Laser alignment of SO₂ at 100 GW/cm²

Treat SO₂ as a rigid rotor with polarizabilities 5.04, 3.45 and 2.92 Å³ along its principal axes of inertia a, b and c (B3LYP/def2-TZVPPD), in a linearly polarized, nonresonant laser. With no angular momentum about the polarization, a state is a function of the polarization's direction n = (x, y, z) in that frame. In GHz, with L = −i n×∇ on the unit sphere, rounded rotational constants, a coupling of 0.3163 per Å³·GW/cm² and an isotropic shift dropped,

H = 59.2 L_x² + 10.3 L_y² + 8.77 L_z² − 67.1x² − 16.8y².

Ignoring nuclear spin, bound the ground level E, the distance δ to the lowest level that is odd under n → −n, and the alignment ⟨x²⟩. All claims are about this model, not about experiment.

Bounds, including derived ones, are rounded outwards (lower ones down, upper ones up). Percentages come from the printed numbers.

Write X = x², Y = y² and Z = z², so that X + Y + Z = 1. Since ‖(iL_x − w·yz)ψ‖² ≥ 0, L_x² ≥ w(Z − Y) − w²YZ for any real w, and cyclically for the other axes. The choices w = (−0.079, 1.823, −1.77) give

59.2 L_x² ≥ −4.6768(Z − Y) − 0.3694672YZ,
10.3 L_y² ≥ 18.7769(X − Z) − 34.2302887ZX,
8.77 L_z² ≥ −15.5229(Y − X) − 27.475533XY,

so H ≥ U ≈ −32.8X − 27.646Y − 23.454Z − 0.369YZ − 34.23ZX − 27.476XY. A quadratic on a triangle is lowest at a corner, or at a stationary point of an edge or of the inside. The corners give −32.800, −27.646 and −23.454, and the stationary points −37.323 at (0.637, 0, 0.363) and −37.334 at (0.594, 0.406, 0). Hence E ≥ −37.34, where the potential alone gives −67.1.

The table shows what each square is worth, with the other w's optimized again. If the w's add to zero, U is the local energy of the exponential of a quadratic form, as in Barta's method. Slack is the distance to the best upper bound below, −34.01174219, relative to the zero-point energy 33.1.

choice | bound | slack
all three free | −37.34 | 10%
sum zero: (−0.074, 1.8, −1.726) | −37.36 | 10%
without 59.2 L_x² | −37.50 | 11%
without 10.3 L_y² | −44.5 | 32%
without 8.77 L_z² | −43.29 | 28%

Here the third free parameter gains almost nothing over Barta's form.

From above, a constant has energy −83.9/3, so E ≤ −27.96, too high by 18% of the zero-point energy. To converge, keep the spherical harmonics of one parity up to degree J (Ritz's upper bound), and among the rest replace the potential by −67.1. That lowers H and leaves only degree J + 2 coupled, while higher degrees lie above 8.77(J + 4)(J + 5) − 67.1.

J (even, odd) | E | odd level | δ | time
0, 1 | [−39, −27] | [−27.8, −24.5] | [−1, 15] | 10 ms
2, 3 | [−34.04, −33.88] | [−26.875, −26.854] | [7.00, 7.19] | 10 ms
4, 5 | [−34.01178, −34.01136] | [−26.872035, −26.872005] | [7.13932, 7.13978] | 10 ms
6, 7 | [−34.01174253, −34.01174219] | [−26.872032681, −26.872032663] | [7.13970, 7.13971] | 20 ms

This passes the three squares at J = 2. Without the laser δ would be 19.07, so it is now 0.37 of that. E is concave in the coefficient 67.1 of −x², with slope −⟨x²⟩. It is at least −33.6341 at 66.4 and −34.3911 at 67.8, and at most −34.0117 midway. So (−33.6341 + 34.0117)/0.7 ≤ ⟨x²⟩ ≤ (−34.0117 + 34.3911)/0.7, and the a axis of SO₂ has 0.5394 ≤ ⟨x²⟩ ≤ 0.5420. The last Ritz state has means (0.541, 0.233, 0.226) for (X, Y, Z), uncertified.

Gaps and ratios use the printed bounds unless stated. Intermediate decimals and uncertified values are each rounded from full precision.